The Hartree–Fock weight in HPP⁺, from energy moments

HPP⁺ is linear, in the order H–P–P′ along z. It has P–H = 1.42 Å and P–P′ = 1.88 Å. Ĥ is the Coulomb Hamiltonian of 10 electrons (20 more are frozen) in 9 orbitals: 7σ² 8σ² 9σ² 3π⁴ of Hartree–Fock (RHF) in cc-pVDZ, and the 4 virtual combinations closest to the STO-3G space. Its rounded integrals define a finite-basis problem, not the continuum one. Energies are in mEh, with totals counted from E(RHF) = −681.697 Eh. The Fock levels are 7σ −1185 (53% on P), 8σ −967 (44% on P), 9σ −736 (67% on P′), 3π −627 (56% on P), 4π −138 (56% on P′), 10σ −75 and 11σ 381 (49% on P). Percentages are uncertified weights of orbitals on atoms and, below, of vectors in excitations i → a of the RHF determinant (only the largest are listed).

ψ is the lowest of 1436 ¹A₁ states (in C₂v), with energy E₀. Bound w = |⟨Φ|ψ⟩|², for the RHF determinant Φ, from its Lanczos coefficients a_k (diagonal) and b_k, which encode its energy moments, and a sharp floor under the second level. Bounds are rounded outwards. Widths are taken from the printed bounds; other table entries, intermediate steps and diagnostics use unrounded values.

As exceptions, (V/D)², the share of the variance and the share of the slack come from the printed numbers.

The second ¹A₁ level (93% 3π → 4π), rounded down, is β = 121. A verified Cholesky factorization of Ĥ − β plus a rank-one term proves that only ψ lies below it (this step needs the whole matrix, and is not timed below). So w is Φ's whole weight below 121. These are the heaviest excitations in ψ, each with the norm V and mean energy D of its part of ĤΦ, and the first-order weight (V/D)² (all uncertified):
excitation | coupling V | energy D | (V/D)² | weight in ψ
3π² → 4π² | 206 | 780 | 0.070 | 0.058
9σ 3π → 4π 10σ | 126 | 918 | 0.019 | 0.011
7σ 3π → 4π 10σ | 102 | 1265 | 0.0065 | 0.0060
9σ² → 10σ² | 61 | 949 | 0.0041 | 0.0039
8σ² → 10σ² | 73 | 1215 | 0.0036 | 0.0030

Their V² make up 59% of the variance, b₁² = 362.09². With a₁ = 0, Cantelli's inequality gives w ≥ 121²/(121² + 362.09²) ≈ 0.100. Next, a₂ = 1333.87, so the Ritz values are 666.935 ∓ √(666.935² + 362.09²) = −91.95 and 1425.82. As E₀ is below the first, averaging (Ĥ − 1425.82)² in Φ gives w ≤ (362.09² + 1425.82²)/1517.77² ≈ 0.940 (Gauss). For the other side, the pivots of the Lanczos matrix minus β start from d₁ = −121, with d₂ = 1333.87 − 121 + 362.09²/121 = 2296.4. Closing the chain with a* = β + b₂²/d₂ = 121 + 707.36²/2296.4 = 338.9 makes β an eigenvalue, with the levels −208.6, 121 and 1760.4 (Gauss–Radau) and the lowest eigenvector (1, −0.5761, 0.7443). No spectrum with these moments has less weight below β (Chebyshev–Markov–Stieltjes), so w ≥ 1/(1 + 0.5761² + 0.7443²) ≈ 0.530.

Repeating this for 10 steps (8 ms to find a_k and b_k), the lowest levels also enclose E₀ (Lehmann, Ritz). The last column uses the uncertified w = 0.8873:
k | a_k | b_k | d_k | a* | E₀ ≥ | E₀ ≤ | w ≥ | w ≤ | width/(1 − w)
1 | 0 | 362 | −121 | −963 | −1083.6 | 0 | 0.100 | 1 | 8.0
2 | 1334 | 707 | 2296 | 339 | −208.6 | −91.9 | 0.530 | 0.940 | 3.6
3 | 2154 | 1055 | 1816 | 734 | −134.9 | −107.4 | 0.764 | 0.912 | 1.3
4 | 2589 | 1299 | 1855 | 1030 | −120.2 | −111.5 | 0.842 | 0.901 | 0.52
5 | 2999 | 1496 | 1969 | 1258 | −116.1 | −112.9 | 0.870 | 0.895 | 0.22
6 | 2962 | 1516 | 1704 | 1470 | −114.9 | −113.5 | 0.879 | 0.892 | 0.12
7 | 3109 | 1595 | 1639 | 1673 | −114.48 | −113.84 | 0.8830 | 0.8896 | 0.059
8 | 3628 | 1667 | 1955 | 1543 | −114.28 | −113.99 | 0.8850 | 0.8884 | 0.030
9 | 3279 | 1405 | 1736 | 1258 | −114.18 | −114.06 | 0.8861 | 0.8877 | 0.014
10 | 2963 | 1169 | 1705 | 922 | −114.129 | −114.089 | 0.88683 | 0.88741 | 0.0051

At k = 3, 83% of the slack is in the lower bound, whose spectrum puts 0.17 at 121. The true second level has no weight, and the heaviest excited levels have 0.012 at 253 (88% 3π² → 4π²), 0.0092 at 582 (39% 9σ² → 4π²) and 0.0094 at 688 (21% 3π² → 4π²), uncertified. Lowering β to 3 or −67 would leave w ≥ 0.521 or 0.124. Knowing E₀ = −114.10 would give Eckart's w ≥ 121/235.10 ≈ 0.514, and Gordon's w ≤ 1/(1 + (114.10/362.09)²) ≈ 0.910, and then [0.827, 0.896] at k = 2, [0.871, 0.891] at k = 3 and [0.8820, 0.8890] at k = 4.

Varying P–P′, with new orbitals each time:
P–P′ | b₁ | a₂ | b₂ | β | w ≥ (Cantelli) | w at k = 2 | w later | heaviest excitation
1.60 Å | 338 | 1480 | 715 | 227 | 0.310 | [0.735, 0.955] | [0.9215, 0.9255] at k = 6 | 3.3% 3π² → 4π²
1.88 Å | 362 | 1334 | 707 | 121 | 0.100 | [0.530, 0.940] | [0.8850, 0.8884] at k = 8 | 5.8% 3π² → 4π²
2.20 Å | 385 | 1193 | 713 | 27 | 0.004 | [0.258, 0.921] | [0.8201, 0.8236] at k = 10 | 10% 3π² → 4π²
2.50 Å | 388 | 1073 | 705 | −31 | none | [0.102, 0.906] | [0.7255, 0.7287] at k = 12 | 17% 3π² → 4π²
3.00 Å | 367 | 920 | 662 | −86 | none | [0.011, 0.892] | [0.5891, 0.5920] at k = 14 | 24% 3π² → 4π²

So w falls at each step from 1.60 Å to 3.00 Å.